The equation of state of the ionic Hubbard model on a chain with four-rings, hexagons and five sites per cell

Spin-½ electrons move on an infinite one-dimensional lattice with sites A, B, C, D and E in each cell. Each cell's bonds, with the far end's cell offset in brackets, are of four types:
  α: A–C, B–D
  β: A–D, B–C
  γ: C–E, D–E
  δ: C–A(1), D–B(1)
Coordination numbers are 3 for A and B, 4 for C and D, and 2 for E.

  H = −Σ_bonds t T_ij + Σ_sites [U d_i + ε n_i],

with T_ij = Σ_σ (c†_iσ c_jσ + h.c.), n_i = n_i↑ + n_i↓ and d_i = n_i↑ n_i↓. Here t = 1 and U = 8; ε = 2 on A, B and E; ε = −2 on C and D. Let e(n) be the ground-state energy per site at n electrons per site. What do bounds on it prove about the chemical potential, the charge gap at n = 4/5 and phase separation?

Bounds are rounded outwards (lower ones down, upper ones up), and the lines' intercepts down. Percentages come from the printed numbers.

Lower bounds come from Anderson's argument. In a symmetry-averaged state equivalent terms have equal means, so one cell of H − μ Σ n_i has the same mean as any cluster operator h with the same total coefficient for each type of term. That mean is at least the lowest level of h over all particle numbers, or the sum of these if several clusters share h. The equivalent sites are A ~ B and C ~ D. The coefficients are optimized on the sites C0 A1 C1 D1 (I) and A0 C0 D0 E0 (II), and then on C0 D0 E0 A1 B1 C1 D1 E1, there with T_ij and S_i·S_j allowed on further pairs (S_i the spin at i), in 5 s a point. Sites are named by position, so B1 is site B of cell 1. Upper bounds are from matrix-product states of bond dimension up to 56. The gap between the two is given relative to the energy that the upper bound gains over uncorrelated sites, filled at random so as to minimize just the on-site terms.

At n = 4/5, with sites numbered from 1 as listed, the coefficients on four sites, at μ = 2.07, round to
  h on I = −1.19 T_23 − 1.19 T_24 − 2 T_12 + 13.15 d_2 + 4.9 d_1 + 1.45 d_3 + 1.45 d_4 + 0.31 n_2 − 1.95 n_1 − 0.39 n_3 − 0.39 n_4.
  h on II = −0.81 T_12 − 0.81 T_13 − T_24 − T_34 + 2.85 d_1 + 4.1 d_2 + 4.1 d_3 + 8 d_4 − 0.45 n_1 − 2.7 n_2 − 2.71 n_3 − 0.07 n_4.
With 0, 1, 2, … electrons the lowest levels are about 0.00, −3.40, −5.26, −5.539, −5.540, −4.55, −3.09, 2.07, 16.11 on I; 0.00, −3.67, −6.78, −7.944, −7.945, −6.82, −4.67, −1.04, 7.19 on II. The proved minima give e ≥ [−5.5402 − 7.9453 + 2.07 × 4]/5 ≥ −1.042. A separate certificate, not shown, has less rounded coefficients, and its own minima over all particle numbers give −1.041.

The table's other lower bounds, including all those on 8 sites, come from separate certificates that are not shown. Unless stated otherwise, what follows uses the better lower bound in each row. Each certificate holds at every density, as a line of slope μ below e(n).
n | lower bound, 4 sites | lower bound, 8 sites | upper bound | uncorrelated sites | gap | the better bound's line
1/5 | −0.751 | −0.735 | −0.698 | −0.400 | 12% | −0.053 − 3.414n
2/5 | −1.273 | −1.187 | −1.171 | −0.800 | 4.3% | −0.393 − 1.985n
3/5 | −1.322 | −1.130 | −1.050 | −0.400 | 12% | −1.93 + 1.333n
4/5 | −1.041 | −0.784 | −0.676 | 0 | 16% | −2.444 + 2.074n
1 | −0.402 | −0.234 | −0.123 | 0.400 | 21% | −5.635 + 5.401n
6/5 | 0.659 | 0.958 | 1.027 | 1.600 | 12% | −6.709 + 6.389n
7/5 | 2.168 | 2.397 | 2.445 | 2.800 | 14% | −8.721 + 7.941n
8/5 | 4.165 | 4.290 | 4.392 | 4.800 | 25% | −12.114 + 10.252n
9/5 | 6.425 | 6.451 | 6.495 | 6.800 | 14% | −14.01 + 11.367n
Exactly, e(0) = 0 and e(2) = 8.8.

Since e is convex, its slopes on either side of n lie between those of any chords to a lower and a higher density. The best chords give:
  n = 1/5: μ ≥ (−0.735 − 0)/0.2 ≥ −3.68 and μ ≤ (−1.171 + 0.735)/0.2 ≤ −2.18
  n = 2/5: μ ≥ (−1.187 + 0.698)/0.2 ≥ −2.45 and μ ≤ (−1.050 + 1.187)/0.2 ≤ 0.69
  n = 3/5: μ ≥ (−1.130 + 1.171)/0.2 ≥ 0.20 and μ ≤ (−0.676 + 1.130)/0.2 ≤ 2.27
  n = 4/5: μ ≥ (−0.784 + 1.050)/0.2 ≥ 1.33 and μ ≤ (−0.123 + 0.784)/0.2 ≤ 3.31
  n = 1: μ ≥ (−0.234 + 0.676)/0.2 ≥ 2.21 and μ ≤ (1.027 + 0.234)/0.2 ≤ 6.31
  n = 6/5: μ ≥ (0.958 + 0.123)/0.2 ≥ 5.40 and μ ≤ (2.445 − 0.958)/0.2 ≤ 7.44
  n = 7/5: μ ≥ (2.397 − 1.027)/0.2 ≥ 6.85 and μ ≤ (4.392 − 2.397)/0.2 ≤ 9.98
  n = 8/5: μ ≥ (4.290 − 2.445)/0.2 ≥ 9.22 and μ ≤ (6.495 − 4.290)/0.2 ≤ 11.03
  n = 9/5: μ ≥ (6.451 − 4.392)/0.2 ≥ 10.29 and μ ≤ (8.8 − 6.451)/0.2 ≤ 11.75
The charge gap at n = 4/5, the jump of the slope, is at most 3.31 − 1.33 = 1.98. Chords cannot show that it is positive.

If two densities coexist, e is linear between them. That rules out these pairs, and any that enclose them:
  0 and 2/5: mixed with weights 1/2 and 1/2, they have energy at least −0.594, but e(1/5) ≤ −0.698;
  1/5 and 3/5: mixed with weights 1/2 and 1/2, they have energy at least −0.933, but e(2/5) ≤ −1.171;
  2/5 and 4/5: mixed with weights 1/2 and 1/2, they have energy at least −0.986, but e(3/5) ≤ −1.050;
  4/5 and 6/5: mixed with weights 1/2 and 1/2, they have energy at least 0.087, but e(1) ≤ −0.123;
  1 and 7/5: mixed with weights 1/2 and 1/2, they have energy at least 1.081, but e(6/5) ≤ 1.027;
  6/5 and 8/5: mixed with weights 1/2 and 1/2, they have energy at least 2.624, but e(7/5) ≤ 2.445;
  7/5 and 9/5: mixed with weights 1/2 and 1/2, they have energy at least 4.424, but e(8/5) ≤ 4.392;
  8/5 and 2: mixed with weights 1/2 and 1/2, they have energy at least 6.545, but e(9/5) ≤ 6.495.

At a given μ the density minimizes e − μn. A line a + sn and a trial value Φ of e − μn then require a + (s − μ)n ≤ Φ.
  At μ = −0.5 the state with n = 2/5 reaches −0.971, so n ≥ (−0.971 + 0.393)/(−1.985 + 0.5) ≥ 0.38 and n ≤ (−0.971 + 1.930)/(1.333 + 0.5) ≤ 0.53.
  At μ = 2.5 the state with n = 4/5 reaches −2.676, so n ≥ (−2.676 + 1.930)/(1.333 − 2.5) ≥ 0.63 and n ≤ (−2.676 + 5.635)/(5.401 − 2.5) ≤ 1.02.
  At μ = 5.5 the state with n = 1 reaches −5.623, so n ≥ (−5.623 + 2.444)/(2.074 − 5.5) ≥ 0.92 and n ≤ (−5.623 + 6.709)/(6.389 − 5.5) ≤ 1.23.
  At μ = 8.5 the state with n = 7/5 reaches −9.455, so n ≥ (−9.455 + 8.721)/(7.941 − 8.5) ≥ 1.31 and n ≤ (−9.455 + 12.114)/(10.252 − 8.5) ≤ 1.52.